Magnetization curves of an Ising model on the Cairo pentagonal lattice, with J₁, J₂, J₄ and J₅

The infinite Cairo pentagonal lattice has sites (0,0), (4,4) of type A and (1,−3), (−3,−1), (3,1), (−1,3) of type B, repeated with periods (8,0) and (0,8), with metric R² = x² + y². Each site has a spin σ = ±1, and H = Σ J σᵢσⱼ, counting each pair once, with couplings labelled by symmetry class.

class | R² | example | pairs per site
1 | 8 | (5,−1) to (3,1), B–B | 1/3
2 | 10 | (0,0) to (3,1), A–B | 4/3
4 | 26 | (0,0) to (1,5), A–B | 4/3
5 | 32 | (0,0) to (4,4), A–A | 2/3

Bound the least energy per site E₀ at each magnetization M from 0 to 1, for (J₁, J₂, J₄, J₅) = (8, 5, 1, 1), (12, 8, −1, 2), (8, 5, 3, 1), (12, 7, −2, 4) and (8, 1, 2, 1).

With spatial averages M = ⟨σ⟩ and C = ⟨σᵢσⱼ⟩, the energy per site is E = (1/3)J₁C₁ + (4/3)J₂C₂ + (4/3)J₄C₄ + (2/3)J₅C₅. An inequality that holds in every state of a small cluster can be averaged over all the cluster's symmetry images. That makes it a linear constraint on these moments in any configuration, periodic or not. Below, a, b, c, … are the values on a cluster's sites, in order, and brackets give the classes of their pairs. Coexisting domains of two structures attain the chord between their points (M, E). Kanamori's method proves a chord to be E₀ by writing E minus the chord as a sum of nonnegative terms. Overall M = (M_A + 2M_B)/3.

For (8, 5, 1, 1), E = (8/3)C₁ + (20/3)C₂ + (4/3)C₄ + (2/3)C₅. A search of periodic cells suggests these structures, with moments (M_A, M_B, C₁, C₂, C₄, C₅):
I: σ = +1 only at (1,−3), (5,−1), (−5,1), (−1,3), (4,4), with periods (8,8), (8,−8) (12-site cell); (−1/2, 0, −1, −1/2, 1/2, 0); M = −1/6, E = −16/3
II: σ = −1 only at (5,−1), (0,0), (−5,1), (7,3), (1,5), with periods (8,8), (8,−8) (12-site cell); (1/2, 0, −1, −1/2, 1/2, 0); M = 1/6, E = −16/3
III: σ = −1 on type A and σ = +1 on type B; (−1, 1, 1, −1, −1, 1); M = 1/3, E = −14/3
IV: σ = −1 only where x ≡ 4 mod 8 (6-site cell); (0, 1, 1, 0, 0, −1); M = 2/3, E = 2
V: σ = +1 everywhere; (1, 1, 1, 1, 1, 1); M = 1, E = 34/3

On the triangle a (4,−4), b (0,0), c (3,1) [types AAB; bc in class 2; ac in 4; ab in 5], ⟨(b+c−a)²⟩ = 3 + 2C₂ − 2C₄ − 2C₅ ≥ 1, as the sum is odd, so L₁ = 1 + C₂ − C₄ − C₅ ≥ 0.
On the triangle a (0,0), b (3,1), c (4,4) [types ABA; ab, bc in 2; ac in 5], (a+b+c)² ≥ 1 gives L₂ = 1 + 2C₂ + C₅ ≥ 0.
On (5,−1), (0,0), (3,1) [types BAB; ac in 1; bc in 2; ab in 4], (a+b+c)² ≥ 1 gives L₃ = 1 + C₁ + C₂ + C₄ ≥ 0.
Chord I–II is exact, as E + 16/3 = L₁ + (5/3)L₂ + (7/3)L₃ + (1/3)(1 + C₁) ≥ 0.
On (0,0), (3,1) [types AB; in class 2], L₄ = ⟨(1−a)(1−b)⟩ = 1 − M_A − M_B + C₂ ≥ 0.
On (5,−1), (3,1) [types BB; in class 1], L₅ = ⟨(1−a)(1−b)⟩ = 1 − 2M_B + C₁ ≥ 0.
Chord II–III is exact, as E − (4M − 6) = (2/3)L₁ + (4/3)L₂ + 2L₃ + (4/3)L₄ + (2/3)L₅ ≥ 0.
On (0,0), (1,5) [types AB; in class 4], L₆ = ⟨(1−a)(1−b)⟩ = 1 − M_A − M_B + C₄ ≥ 0.
Chord III–IV is exact, as E − (20M − 34/3) = (2/3)L₂ + (16/3)L₄ + (8/3)L₅ + (4/3)L₆ + (4/3)(1 − M_B) ≥ 0.
On (0,0), (4,4) [types AA; in class 5], L₇ = ⟨(1−a)(1−b)⟩ = 1 − 2M_A + C₅ ≥ 0.
Chord IV–V is exact, as E − (28M − 50/3) = (20/3)L₄ + (8/3)L₅ + (4/3)L₆ + (2/3)L₇ + (16/3)(1 − M_B) ≥ 0.

So in a field, with energy E − hM, M = 1/6 for 0 < h < 4, M = 1/3 for 4 < h < 20, M = 2/3 for 20 < h < 28 and M = 1 for h > 28. A linear program at fixed M also bounds E₀, starting from the range that the one-site moments leave each term alone (Fréchet's inequalities). The table gives its bound at the M of II, III and IV as larger clusters are admitted, and the worst gap there, relative to the 160/27 by which III beats a random arrangement with the same M, which has E = 34/27.

M | 1/6 | 1/3 | 2/3 | gap
each term alone (Fréchet) | −8 | −14/3 | 2 | 45%
plus L on ≤ 3 sites | −16/3 | −14/3 | 2 | 0

For (12, 8, −1, 2), E = 4C₁ + (32/3)C₂ − (4/3)C₄ + (4/3)C₅. The candidates are:
I: M = −1/6, E = −10
II: M = 1/6, E = −10
VI: σ = −1 only where x − y ≡ 0, 6, 10 mod 16 (12-site cell); (0, 1/2, 0, −1/2, 1/2, 0); M = 1/3, E = −6
IV: M = 2/3, E = 8/3
V: M = 1, E = 44/3

Chord I–II is exact, as E + 10 = (7/3)L₁ + (11/3)L₂ + L₃ + 3(1 + C₁) ≥ 0.
On (5,−1), (0,0), (4,4) [types BAA; ab, ac in 4; bc in 5], (b+c−a)² ≥ 1 gives L₈ = 1 − 2C₄ + C₅ ≥ 0.
Chord II–VI is exact, as E − (24M − 14) = (1/3)L₁ + (7/6)L₂ + 8L₄ + 4L₅ + (1/2)L₈ ≥ 0.
On the sites of L₆, L₉ = ⟨(1+a)(1−b)⟩ = 1 + M_A − M_B − C₄ ≥ 0.
Chord VI–IV is exact, as E − (26M − 44/3) = (5/6)L₂ + 9L₄ + 4L₅ + (1/2)L₈ + (1/3)L₉ ≥ 0.
Chord IV–V is exact, as E − (36M − 64/3) = (32/3)L₄ + 4L₅ + (2/3)L₇ + (2/3)L₈ + (16/3)(1 − M_B) ≥ 0.
So M = 1/6 for 0 < h < 24, M = 1/3 for 24 < h < 26, M = 2/3 for 26 < h < 36 and M = 1 for h > 36. At M = 1/6 the linear program's bound, with Fréchet's inequalities always kept, drops from −10 to −31/3 without L₁ and −34/3 without L₂. No other single L matters there.

For (8, 5, 3, 1), E = (8/3)C₁ + (20/3)C₂ + 4C₄ + (2/3)C₅. The candidates are:
VII: σ = +1 on type A and σ = −1 on type B; (1, −1, 1, −1, −1, 1); M = −1/3, E = −22/3
III: M = 1/3, E = −22/3
IV: M = 2/3, E = 2
V: M = 1, E = 14

Chord VII–III is exact, as E + 22/3 = (2/3)L₂ + (8/3)L₃ + (8/3)(1 + C₂) + (4/3)(1 + C₄) ≥ 0.
Chord III–IV is exact, as E − (28M − 50/3) = (2/3)L₂ + (16/3)L₄ + (8/3)L₅ + 4L₆ + 4(1 − M_B) ≥ 0.
Chord IV–V is exact, as E − (36M − 22) = (20/3)L₄ + (8/3)L₅ + 4L₆ + (2/3)L₇ + 8(1 − M_B) ≥ 0.
So M = 1/3 for 0 < h < 28, M = 2/3 for 28 < h < 36 and M = 1 for h > 36.

For (12, 7, −2, 4), E = 4C₁ + (28/3)C₂ − (8/3)C₄ + (8/3)C₅. The candidates are:
I: M = −1/6, E = −10
II: M = 1/6, E = −10
IV: M = 2/3, E = 4/3
V: M = 1, E = 40/3

Chord I–II is exact, as E + 10 = (5/3)L₁ + (23/6)L₂ + (1/2)L₈ + 4(1 + C₁) ≥ 0.
Chord II–IV is exact, as E − ((68/3)M − 124/9) = (10/9)L₂ + (64/9)L₄ + 4L₅ + (2/9)L₇ + (4/3)L₈ ≥ 0.
Chord IV–V is exact, as E − (36M − 68/3) = (28/3)L₄ + 4L₅ + (4/3)L₇ + (4/3)L₈ + (20/3)(1 − M_B) ≥ 0.
So M = 1/6 for 0 < h < 68/3, M = 2/3 for 68/3 < h < 36 and M = 1 for h > 36. At M = 1/6 the linear program's bound drops from −10 to −34/3 without L₂. No other single L matters there.

For (8, 1, 2, 1), E = (8/3)C₁ + (4/3)C₂ + (8/3)C₄ + (2/3)C₅. The candidates are:
VIII: σ = +1 only at (1,−3), (−3,−1), (0,0), (3,1), (−1,3), with periods (8,8), (8,−8) (12-site cell); (−1/2, 0, −1, 1/2, −1/2, 0); M = −1/6, E = −10/3
IX: σ = −1 only at (1,−3), (−3,−1), (0,0), (3,1), (−1,3), with periods (8,8), (8,−8) (12-site cell); (1/2, 0, −1, 1/2, −1/2, 0); M = 1/6, E = −10/3
X: σ = −1 only where x ≡ 1 mod 4 (6-site cell); (1, 0, −1, 0, 0, 1); M = 1/3, E = −2
IV: M = 2/3, E = 2
V: M = 1, E = 22/3

On the sites of L₂, (a−b+c)² ≥ 1 gives L₁₀ = 1 − 2C₂ + C₅ ≥ 0.
Chord VIII–IX is exact, as E + 10/3 = (8/3)L₃ + (2/3)L₁₀ ≥ 0.
On a (0,0), b (−1,3), c (4,4), d (1,5) [types ABAB; bd in 1; ab, cd in 2; ad, bc in 4; ac in 5], ⟨(a+b+c+d−1)²⟩ = 5 − 4M_A − 4M_B + 2C₁ + 4C₂ + 4C₄ + 2C₅ ≥ 1, so L₁₁ = 2 − 2M_A − 2M_B + C₁ + 2C₂ + 2C₄ + C₅ ≥ 0.
Chord IX–X is exact, as E − (8M − 14/3) = (4/3)L₅ + (4/3)L₆ + (2/3)L₁₁ + (2/3)(1 + C₁) ≥ 0.
Chord X–IV is exact, as E − (12M − 6) = (2/3)L₄ + (7/3)L₅ + 2L₆ + (1/3)L₇ + (1/3)L₁₁ ≥ 0.
Chord IV–V is exact, as E − (16M − 26/3) = (4/3)L₄ + (8/3)L₅ + (8/3)L₆ + (2/3)L₇ + (4/3)(1 − M_B) ≥ 0.
So M = 1/6 for 0 < h < 8, M = 1/3 for 8 < h < 12, M = 2/3 for 12 < h < 16 and M = 1 for h > 16.

The searches whose results were kept took under 0.01 s, with candidate clusters and inequalities already listed.